Two-sided bounds on the ionization energies of chloroethane

Chloroethane, C₂H₅Cl, has the SMILES CCCl, whose order numbers its heavy atoms. The conformer taken has these (x, y, z) in Å and their images under x → −x: C1 (0, 0.47, 0.65), C2 (0, −0.55, −0.48), Cl3 (0, 0.28, −2.07), H on C1 (0, −0.05, 1.61), H on C1 (0.89, 1.11, 0.60), H on C2 (0.89, −1.18, −0.45). Ĥ is the Coulomb Hamiltonian of 8 electrons (26 more are frozen) in 8 orbitals: 3a″² 12a′² 4a″² 13a′² of Hartree–Fock (RHF) in cc-pVDZ, and the span of their 4 most occupied MP2 natural virtuals. Its rounded integrals define a finite-basis problem, not the continuum one. Energies are in eV, with totals counted from E(RHF) = −538.159 Eh. The Fock levels are 3a″ −14.33 (48% on H), 12a′ −13.74 (42% on Cl3), 4a″ −11.64 (87% on Cl3), 13a′ −11.63 (86% on Cl3), 14a′ 10.97, 5a″ 22.54, 15a′ 26.82 and 6a″ 26.99. Percentages are uncertified weights of orbitals on atoms (all H together) and, below, of vectors in excitations i → a of the RHF determinant (only the largest are listed).

ψ is the lowest of 900 ¹A′ states (in Cs). Bound the vertical ionization energies I₁ ≤ I₂ ≤ …, counted within each symmetry, to ²A′ and ²A″ states of C₂H₅Cl⁺ in the same orbitals, with trial spaces of up to n + 1 holes and n particles (1h, 2h1p, …) and sharp floors under higher levels. Bounds are rounded outwards. Widths are taken from the printed bounds; other table entries, intermediate steps and diagnostics use unrounded values.

As exceptions, the intervals for I + ε and comparisons between bounds come from the printed numbers. In the tables, the Ritz value θ₁ is an upper bound, and so is rounded up.

A converged Temple bound fixes ψ's energy at −1.2239. Counted from there, Ritz values θ_j are upper bounds on I_j. Let W be the Gram matrix of their residuals, with W₁₁ = σ₁². Let β_m be level m + 1, rounded down after an untimed diagonalization and proved by a Cholesky factorization, so that I_(m+1) ≥ β_m. If θ_m < β_m, the eigenvalues of the m×m matrix θ_j δ_jk − W_jk/√((β_m − θ_j)(β_m − θ_k)) are lower bounds on I₁ to I_m (Lehmann; Temple for m = 1).

²A′ has 1176 states, beginning with 97% 13a′ hole, 98% 12a′ hole, 59% 4a″² → 14a′ and 73% 13a′² → 14a′, and β₁ = 13.95, β₂ = 24.33 and β₃ = 25.13. The bare 13a′ hole has θ = 11.633 + 1.224, and 8.2% of its variance is from 2h1p terms; its largest part is 16% 4a″ 13a′² → 15a′ 6a″. At 3h2p, θ₁ = 11.770, θ₂ = 13.959, W₁₁ = 0.9657, W₂₂ = 0.8874 and |W₁₂| = 0.008757. Temple gives I₁ ≥ 11.770 − 0.9657/(13.95 − 11.770) ≈ 11.32. For m = 2 the diagonal is 11.770 − 0.9657/12.560 = 11.69 and 13.959 − 0.8874/10.371 = 13.87, and the coupling 0.008757/√(12.560×10.371) = 0.000767, so I₁ ≥ 11.69 and I₂ ≥ 13.87.
space | size | ms | θ₁ | σ₁ | I₁ ≥ (m = 1) | I₁ ≥ (m = 2) | I₁ ≥ (m = 3) | I₂ without β₁
1h | 2 | 2 | 12.86 | 7.20 | −34.57 | 8.33 | – | [8.76, 14.97]
2h1p | 34 | 2 | 12.66 | 6.91 | −24.27 | 8.56 | −44.46 | [8.84, 14.95]
3h2p | 206 | 3 | 11.770 | 0.983 | 11.326 | 11.692 | −9.852 | [13.873, 13.959]
4h3p | 588 | 21 | 11.765 | 0.780 | 11.486 | 11.715 | 11.718 | [13.886, 13.958]
5h4p | 970 | 80 | 11.7582 | 0.0138 | 11.7580 | 11.7581 | 11.7581 | [13.9501, 13.9503]
At 1h, m = 2 is 10 times as tight as Temple. At 3h2p, m = 3 is 49 times looser than Temple.

²A″ has 1176 states, beginning with 97% 4a″ hole, 97% 3a″ hole, 84% 4a″ 13a′ → 14a′ and 95% 4a″ 13a′ → 14a′, and β₁ = 14.23, β₂ = 24.37 and β₃ = 24.70. The bare 4a″ hole has θ = 11.644 + 1.224, and 13% of its variance is from 2h1p terms; its largest part is 18% 4a″² 13a′ → 15a′ 6a″. At 3h2p, Temple gives I₁ ≥ 11.864 − 0.9609²/(14.23 − 11.864) ≈ 11.47.
space | size | ms | θ₁ | σ₁ | I₁ ≥ (m = 1) | I₁ ≥ (m = 2) | I₁ ≥ (m = 3) | I₂ without β₁
1h | 2 | 2 | 12.87 | 6.69 | −19.98 | 6.94 | – | [9.32, 15.56]
2h1p | 34 | 2 | 12.60 | 6.22 | −11.06 | 7.77 | – | [9.64, 15.36]
3h2p | 206 | 3 | 11.865 | 0.961 | 11.473 | 11.789 | −3143 | [14.01, 14.26]
4h3p | 588 | 19 | 11.858 | 0.686 | 11.659 | 11.820 | 11.821 | [14.12, 14.25]
5h4p | 970 | 81 | 11.8534 | 0.0527 | 11.8522 | 11.8531 | 11.8531 | [14.2304, 14.2327]
At 1h, m = 2 is 5.5 times as tight as Temple. At 3h2p, m = 3 is 8000 times looser than Temple.

The best bounds, including those from β, compare with Koopmans' theorem (ε is the Fock level, as rounded) as follows, for the distinct tabulated levels enclosed to within 2 eV:
state | largest part | I | width/I | Koopmans' −ε | I + ε
1 ²A′ | 97% 13a′ hole | [11.7581, 11.7582] | 0.00085% | 11.63 | [0.1281, 0.1282]
1 ²A″ | 97% 4a″ hole | [11.8531, 11.8534] | 0.0025% | 11.64 | [0.2131, 0.2134]
2 ²A′ | 98% 12a′ hole | [13.9501, 13.9503] | 0.0014% | 13.74 | [0.2101, 0.2103]
2 ²A″ | 97% 3a″ hole | [14.2304, 14.2327] | 0.016% | 14.33 | [−0.0996, −0.0973]